Stark shift of cyclobutanethione at 8 kV/cm

Treat cyclobutanethione (SMILES S=C1CCC1) as a rigid rotor with principal axes a, b and c, ignoring nuclear spin. Its calculated dipole (B3LYP/def2-SVPD) is 2.97 D along the a axis and 0.13 D along the c axis. With no angular momentum about the field, a state is a function of the field's direction n = (x, y, z) in the frame (a, b, c). In GHz, with its rounded rotational constants, a coupling of 0.5034 per D·kV/cm and L = −i n×∇ on the unit sphere,

H = 11 L_x² + 2.66 L_y² + 2.24 L_z² − 12x − 0.5z.

Bound its lowest eigenvalue E, and how well 8 kV/cm orients the dipole. All claims are about this model, not about experiment.

Bounds, including derived ones and any figure marked "at least", are rounded outwards (lower ones down, upper ones up), and the field term's minimum is rounded down. Gaps and percentages come from the printed bounds.

The field term alone gives E ≥ −12.0105. To use the kinetic energy, take Barta's bound E ≥ min Hψ/ψ with ψ = exp(k·n). The linear part of this local energy is (4.9k_x − 12)x + (13.66k_z − 0.5)z, when k_y = 0, and the rest is −11(n×k)_x² − 2.66(n×k)_y² − 2.24(n×k)_z². Cancelling the linear part, with k ≈ (2.45, 0, 0.0366), proves E ≥ −16.0, worse than before. The better choice k = (1.25, 0, 0.027) has

Hψ/ψ ≈ −5.875x − 0.1312z − 0.0019x² + 0.1796xz − 3.508y² − 4.1563z².

Add 4.162(x² + y² + z² − 1), which is zero, and complete the squares:

4.16(x + 0.02158z − 0.7061)² + 0.654y² + 0.003813(z − 0.5765)² − 6.2375.

Done in exact fractions, this gives E ≥ −6.238.

From above, k = (1.5, 0, 0.03) has |⟨n⟩| = coth 2|k| − 1/(2|k|) = 0.671697, with |k| = 1.50030, and energy (0.671697/1.50030)(2.45·1.5² + 6.83·0.03² − 12·1.5 − 0.5·0.03). Hence E ≤ −5.594.

For a convergent ladder, keep the spherical harmonics up to J, and within the rest replace the field term by its minimum, about −12.0105. That lowers H and leaves only shell J + 1 coupled; higher shells lie above 2.24(J + 2)(J + 3) − 12.0105. At J = 0 the coupled levels solve E = −12²/[3(−7.11 − E)] − 0.5²/[3(1.65 − E)], the rest of shell 1 lies at 1.23, and the bound is the least of all these.

J | lower | Ritz (upper) | gap/|E| | time
0 | −12 | 0 | 213% | 5 ms
1 | −6.6 | −4.9 | 30% | 5 ms
2 | −5.652 | −5.589 | 1.1% | 5 ms
3 | −5.6304 | −5.6293 | 0.020% | 7 ms
4 | −5.6301291 | −5.6301205 | 0.00015% | 7 ms
5 | −5.6301278 | −5.6301277 | 1.8×10⁻⁶% | 10 ms

So the exponentials miss E by 11% from below and 0.64% from above, and the ladder passes them at J = 2 and J = 3. Second-order perturbation theory, −(12²/4.9 + 0.5²/13.66)/3 = −9.80, is too low by at least 4.1. Harmonic libration about the field, with quanta 7.360 and 7.993, gives half their sum less 12.0105, or −4.334, too high by at least 1.2. Taken alone, the dipole along a gives [−5.6268, −5.6267] and the dipole along c gives [−0.0060988, −0.0060987]; their sum is too low by at least 0.0026.

E is concave in the field, and its slope against the relative field is −√(12² + 0.5²)⟨cos⟩, for the angle between dipole and field. At 7.92 and 8.08 kV/cm it is at least −5.54905 and −5.71141, against at most −5.63012 midway. So (−5.54905 + 5.63012)/0.01 ≤ √(12² + 0.5²)⟨cos⟩ ≤ (−5.63012 + 5.71141)/0.01, and for cyclobutanethione ⟨cos⟩ lies in [0.6749, 0.6769]. The last Ritz state has ⟨n⟩ = (0.676, 0, 0.013), uncertified, for a dipole along (0.999, 0, 0.042). The next eigenvalue of this H, 4.9 above E without a field, lies in [6.452097, 6.452100] by the last row's matrices, which is 12.0822 to 12.0823 above it.

Gaps and ratios use the printed bounds unless stated. Intermediate decimals and uncertified values are each rounded from full precision. The comparisons with E use the table's best bounds, which are tighter than the worked exponentials'.